Consistent marginals for the spin-1 XXZ chain

Each site n ∈ ℤ has a spin Sₙ of length 1 (ħ = 1), and

H = Σₙ [SˣₙSˣₙ₊₁ + SʸₙSʸₙ₊₁ + 0.5 SᶻₙSᶻₙ₊₁].

Bound the ground-state energy per site, e, by requiring a cluster's density matrix to look translation invariant.

Gaps and percentages come from the printed, rounded numbers.

On S₁S₂S₃, sharing each term equally among its copies gives

K = (1/2) (Sˣ₁Sˣ₂ + Sʸ₁Sʸ₂ + Sˣ₂Sˣ₃ + Sʸ₂Sʸ₃) + (1/4) (Sᶻ₁Sᶻ₂ + Sᶻ₂Sᶻ₃),

whose translates add up to H. The sectors of K begin at −(1 + √97)/8 ≈ −1.35611 for total Sᶻ = 0 (7 states), −1.257 for ±1 (6), −0.593 for ±2 (3) and 0.5 for ±3 (1). So e ≥ −1.3562 (bounds are verified and rounded outwards). Averaged over translations, the true state has the same reduced density matrix (marginal) on S₁S₂ and S₂S₃, and minimizing ⟨K⟩ under that condition raises the bound to −4/3. To see what matters, each row below requires one more operator to have the same mean on all its copies in the cluster. Each was picked for its gain and simplicity, from up to 13 tried at that step.

operator | copies' means in the previous optimal density matrix | e ≥ | part of the full gain so far
(Sᶻₙ)² | 0.43, 0.55, 0.43 | −4/3 | 100%

The multipliers of these conditions add terms that cancel between translates. Rounded, they give the certificate

K′ = 0.5 (Sˣ₁Sˣ₂ + Sʸ₁Sʸ₂) + 0.5 (Sˣ₂Sˣ₃ + Sʸ₂Sʸ₃) + 0.25 Sᶻ₁Sᶻ₂ + 0.25 Sᶻ₂Sᶻ₃ − (1/6) (Sᶻ₁)² + (1/3) (Sᶻ₂)² − (1/6) (Sᶻ₃)².

On |1, 0, −1⟩, |1, −1, 0⟩, |0, 1, −1⟩, |0, 0, 0⟩, |0, −1, 1⟩, |−1, 1, 0⟩, |−1, 0, 1⟩ the matrix is [[−1/3, 0.5, 0.5, 0, 0, 0, 0], [0.5, −1/12, 0, 0.5, 0, 0, 0], [0.5, 0, −1/12, 0.5, 0, 0, 0], [0, 0.5, 0.5, 0, 0.5, 0.5, 0], [0, 0, 0, 0.5, −1/12, 0, 0.5], [0, 0, 0, 0.5, 0, −1/12, 0.5], [0, 0, 0, 0, 0.5, 0.5, −1/3]]. The sectors of K′ begin at −4/3 for total Sᶻ = 0, −1.295 for ±1, −0.759 for ±2 and 0.5 for ±3. So e ≥ −4/3.

On S₁…S₄, equal shares give −1.3371, and equal marginals on S₁S₂S₃ and S₂S₃S₄ give −1.3015.

operator | copies' means in the previous optimal density matrix | e ≥ | part of the full gain so far
SˣₙSˣₙ₊₁ + SʸₙSʸₙ₊₁ | −1.27, −0.95, −1.27 | −1.3027 | 97%
(Sᶻₙ)² | 0.503, 0.545, 0.545, 0.503 | −1.3015 | 100%

Rounded, the multipliers of these conditions give

K″ = 0.2 (Sˣ₁Sˣ₂ + Sʸ₁Sʸ₂) + 0.6 (Sˣ₂Sˣ₃ + Sʸ₂Sʸ₃) + 0.2 (Sˣ₃Sˣ₄ + Sʸ₃Sʸ₄) + 0.2 Sᶻ₁Sᶻ₂ + 0.1 Sᶻ₂Sᶻ₃ + 0.2 Sᶻ₃Sᶻ₄.

The multiplier of (Sᶻₙ)² rounds to zero. The lowest sectors of K″ begin at −1.3017 for total Sᶻ = 0, −1.244 for ±1 and −1.028 for ±2. So e ≥ −1.3017. The last row's −1.3015 uses the multipliers before rounding, in a separate certificate.

Matrix-product states of bond dimension χ give e ≤ −1.202 (χ = 2), −1.217 (χ = 4), −1.223 (χ = 8) and −1.224 (χ = 16 to 32). The best product state found has −1.000, so the correlation energy is about 0.224. The table's three lower bounds impose no condition, equal means for the terms of H, and equal marginals. The gap from the third to −1.224 is given relative to the correlation energy.

cluster | states | no condition | terms of H | marginals | gap | time
S₁S₂ | 9 | −1.687 | −1.687 | −1.687 | 207% | 0.04 s
S₁S₂S₃ | 27 | −1.3562 | −1.3562 | −4/3 | 49% | 0.07 s
S₁…S₄ | 81 | −1.3371 | −1.3015 | −1.3015 | 35% | 0.09 s
S₁…S₅ | 243 | −1.297 | −1.268 | −1.267 | 19% | 0.3 s

Hence −1.267 ≤ e ≤ −1.224. The lower bound comes from the marginals on S₁…S₅, by a separate certificate that is not printed. On S₁…S₅, operators outside H close 2% of the gap left at −1.268.

uncertified mean | optimum on 3 spins | on 5 | trial state
SˣₙSˣₙ₊₁ + SʸₙSʸₙ₊₁ | −1.212 | −1.134 | −1.091
SᶻₙSᶻₙ₊₁ | −0.242 | −0.265 | −0.267
(Sᶻₙ)² | 0.485 | 0.524 | 0.538

The optimum has entropy under 0.01 bits on S₁S₂S₃ but 1.48 on S₁S₂, a drop that no translation-invariant state can have. On S₁…S₅ the drop is 1.5 bits.

With coefficient g on O = SᶻₙSᶻₙ₊₁, equal marginals within S₁…S₅ and freshly optimized trial states with χ ≤ 16 give:

g | e ≥ | e ≤ | product state | gap | ⟨O⟩ at the optimum | in the trial state
0.25 | −1.205 | −1.165 | −1.000 | 24% | −0.230 | −0.215
0.5 | −1.267 | −1.224 | −1.000 | 19% | −0.265 | −0.268
0.75 | −1.338 | −1.300 | −1.000 | 13% | −0.305 | −0.347
1 | −1.437 | −1.401 | −1.000 | 9.0% | −0.479 | −0.467
1.5 | −1.757 | −1.736 | −1.500 | 8.9% | −0.776 | −0.820